Consistent marginals for the spin-1 Heisenberg asymmetric sawtooth chain with a field along x

Each cell n ∈ ℤ has spins aₙ and bₙ of length 1 (ħ = 1), and

H = Σₙ [aₙ·bₙ + 0.5 bₙ·aₙ₊₁ + 2 aₙ·aₙ₊₁ − 2 (aˣₙ + bˣₙ)].

Bound the ground-state energy per cell, e, by requiring a cluster's density matrix to look translation invariant.

Gaps and percentages come from the printed, rounded numbers, unless stated otherwise.

On the consecutive sites a₁, b₁, a₂, b₂, a₃ (written a₁…a₃), sharing each term equally among its copies gives

K = (1/2) (a₁·b₁ + a₂·b₂) + (1/4) (b₁·a₂ + b₂·a₃) + a₁·a₂ + a₂·a₃ − (2/3) (aˣ₁ + aˣ₂ + aˣ₃) − bˣ₁ − bˣ₂,

whose translates add up to H. The lowest of the 243 levels of K is −5.5658. So e ≥ −5.566 (bounds are verified and rounded outwards). Averaged over translations, the true state has the same reduced density matrix (marginal) on a₁b₁a₂ and a₂b₂a₃, and minimizing ⟨K⟩ under that condition raises the bound to −5.091. To see what matters, each row below requires one more operator to have the same mean on all its copies in the cluster. Each was picked for its gain and simplicity, from up to 13 tried at that step. Any last rows that gained almost nothing are left out.

operator | copies' means in the previous optimal density matrix | e ≥ | part of the full gain so far | lost if only this row is dropped (from unrounded values)
aˣₙ | 0.81, −0.63, 0.85 | −5.140 | 90% | 30%
aₙ·bₙ | −0.59, −0.17 | −5.114 | 95% | 6%
bₙ·aₙ₊₁ | 0.23, 0.33 | −5.106 | 97% | 2%

The multipliers of these conditions add terms that cancel between translates. Rounded, they give the certificate

K′ = 0.3 a₁·b₁ + 0.7 a₂·b₂ + 0.1 b₁·a₂ + 0.4 b₂·a₃ + a₁·a₂ + a₂·a₃ − 0.4 aˣ₁ − 1.1 aˣ₂ − 0.5 aˣ₃ − bˣ₁ − bˣ₂.

The lowest of the 243 levels of K′ is −5.1077. So e ≥ −5.108. The last row's −5.106 uses the multipliers before rounding, and the full −5.091 uses all the conditions, in separate certificates.

Matrix-product states of bond dimension χ give e ≤ −4.770 (χ = 2), −4.840 (χ = 4), −4.890 (χ = 8) and −4.892 (χ = 16 to 32). The best product state found has −4.080, so the correlation energy is about 0.812. The table's three lower bounds impose no condition, equal means for the terms of H, and equal marginals. The gap from the third to −4.892 is given relative to the correlation energy.

best cluster tried of each length | states | no condition | terms of H | marginals | gap | time
a₁b₁a₂ | 27 | −6.182 | −6.056 | −6.055 | 143% | 0.3 s
a₁…b₂ | 81 | −6.163 | −6.035 | −6.035 | 141% | 0.04 s
a₁…a₃ | 243 | −5.566 | −5.106 | −5.091 | 25% | 1 s

Hence −5.091 ≤ e ≤ −4.892. The lower bound comes from the marginals on a₁…a₃, by a separate certificate that is not printed. On a₁…a₃, operators outside H close 7% of the gap left at −5.106.

uncertified mean | optimum on 5 spins | trial state
aₙ·bₙ | −0.217 | −0.229
bₙ·aₙ₊₁ | 0.161 | 0.157
aₙ·aₙ₊₁ | −1.471 | −1.371
aˣₙ | 0.031 | 0.025
bˣₙ | 0.975 | 0.975

The optimum has entropy 1.60 bits on a₁…a₃ but 1.92 on a₁b₁a₂, a drop that no translation-invariant state can have.

With coefficient g on O = aˣₙ + bˣₙ, equal marginals within a₁…a₃ and freshly optimized trial states with χ ≤ 16 give:

g | e ≥ | e ≤ | product state | gap | ⟨O⟩ at the optimum | in the trial state
−0.5 | −3.708 | −3.535 | −2.730 | 21% | 0.629 | 0.664
−1 | −4.121 | −3.926 | −3.125 | 24% | 0.930 | 0.871
−2 | −5.091 | −4.892 | −4.080 | 25% | 1.006 | 1.000
−3 | −6.128 | −5.912 | −5.185 | 30% | 1.077 | 1.077
−4 | −7.278 | −7.048 | −6.422 | 37% | 1.224 | 1.193